Thermal correlation of the spin-½ transverse-field Ising ferromagnet on the square lattice at T = 6

The infinite square lattice has a site at each integer (x,y). Bonds join sites that differ by (1,0) or (0,1). Each site has Pauli matrices X, Y, Z, and H is the sum of −XᵢXⱼ over bonds and −(1/2) Zᵢ over sites. Bound ⟨X₁X₂⟩, where spin 1 is on the site at (0,0) and spin 2 is on the site at (1,0), in any equilibrium state at temperature T = 6 that has all of H's symmetries.

Bounds are rounded outwards (lower ones down, upper ones up), unless marked "about". Gaps come from the printed numbers.

In equilibrium no local operator a can lower the free energy, which gives the energy–entropy balance ⟨a†[H,a]⟩/T ≥ ⟨a†a⟩ ln(⟨a†a⟩/⟨aa†⟩). The right side is convex, and so at least its tangent (1 + t)⟨a†a⟩ − c⟨aa†⟩ whenever c ≥ eᵗ.

Number the nearby sites 3 = (−1,0), 4 = (0,1), 5 = (0,−1), 6 = (2,0), 7 = (1,1), 8 = (1,−1). Then [H, X₁] = −iY₁ and [H, Z₁] = 2iY₁X₂ + 2iY₁X₃ + 2iY₁X₄ + 2iY₁X₅, and so on. Symmetry, with complex conjugation, reduces the averages needed below to m₁ = ⟨X₁X₂⟩, m₂ = ⟨Y₁Y₂⟩, m₃ = ⟨Z₁Z₂⟩, m₄ = ⟨X₂X₃⟩, m₅ = ⟨X₂X₄⟩, m₆ = ⟨Z₁⟩, m₇ = ⟨Z₁X₂X₃⟩ and m₈ = ⟨Z₁X₂X₄⟩. Each inequality is scaled to whole numbers.

For a lower bound:
a = X₁X₂ + Y₁Y₂ − Z₁Z₂ has ⟨a†a⟩ = 3 + 2m₁ + 2m₂ − 2m₃, ⟨aa†⟩ = 3 + 2m₁ + 2m₂ − 2m₃ and ⟨a†[H,a]⟩ = 24m₁ + 8m₄ + 16m₅, and with t = 0, c = 1 gives 3m₁ + m₄ + 2m₅ ≥ 0.
a = Z₂ − iX₁Y₂ has ⟨a†a⟩ = 2 − 2m₁, ⟨aa†⟩ = 2 + 2m₁ and ⟨a†[H,a]⟩ = −4 + 16m₁ − 4m₄ − 8m₅ + 2m₆, and with t = −1/8, c = 23/26 gives −101 + 965m₁ − 104m₄ − 208m₅ + 52m₆ ≥ 0.
Added with weights 99, 1, these make −101 + 1262m₁ − 5m₄ − 10m₅ + 52m₆ ≥ 0. As no m exceeds 1 in size, m₁ ≥ 17/631, about 0.027.

For an upper bound:
a = X₁X₂ + Y₁Y₂ + Z₁Z₂ has ⟨a†a⟩ = 3 − 2m₁ − 2m₂ − 2m₃, ⟨aa†⟩ = 3 − 2m₁ − 2m₂ − 2m₃ and ⟨a†[H,a]⟩ = 24m₁ − 8m₄ − 16m₅, and with t = 0, c = 1 gives 3m₁ − m₄ − 2m₅ ≥ 0.
a = Z₂ + iX₁Y₂ has ⟨a†a⟩ = 2 + 2m₁, ⟨aa†⟩ = 2 − 2m₁ and ⟨a†[H,a]⟩ = 4 + 16m₁ + 4m₄ + 8m₅ + 2m₆, and with t = 1, c = 11/4 gives 13 − 41m₁ + 4m₄ + 8m₅ + 2m₆ ≥ 0.
a = X₂ − iY₂ − X₁Z₂ has ⟨a†a⟩ = 3 + 2m₁ + 2m₆, ⟨aa†⟩ = 3 − 2m₁ − 2m₆ and ⟨a†[H,a]⟩ = 6 + 17m₁ + m₂ + 4m₄ + 8m₅ + 5m₆ + 2m₇ + 4m₈, and with t = 1, c = 11/4 gives 39 − 80m₁ + 2m₂ + 8m₄ + 16m₅ − 104m₆ + 4m₇ + 8m₈ ≥ 0.
Added with weights 191, 46, 1, these make 637 − 1393m₁ + 2m₂ + m₄ + 2m₅ − 12m₆ + 4m₇ + 8m₈ ≥ 0. As no m exceeds 1 in size, m₁ ≤ 666/1393, about 0.478.

Imposing this for every a on k connected sites, at 12 equally spaced t up to ±0.6875, with stationarity and positive density matrices on k + 1 sites, is a semidefinite program. Gaps are relative to the last interval's midpoint, 0.231.
k | shapes of k sites | unknown averages | m₁ ≥ | m₁ ≤ | gap | time
1 | 1 | 4 | −0.001 | 1.000 | 433% | 0.08 s
2 | 1 | 20 | 0.077 | 0.479 | 174% | 0.1 s
3 | 2 | 127 | 0.105 | 0.356 | 109% | 2 s
The short upper bound above beats the row k = 2, whose grid lacks its t = 0 and 1.

At k = 3, the range is [−0.986, 0.986] without the balance inequalities, [0.104, 0.985] with only the negative t, [0.094, 0.358] with only the positive t, and [0.104, 0.423] with four t up to ±0.5625. Leaving out stationarity gives [0.104, 0.362]. At other temperatures, with the t spaced to suit, it is [0.037, 0.048] at T = 24, [0.067, 0.111] at T = 12, [0.137, 0.985] at T = 3 and [0.160, 0.985] at T = 3/2.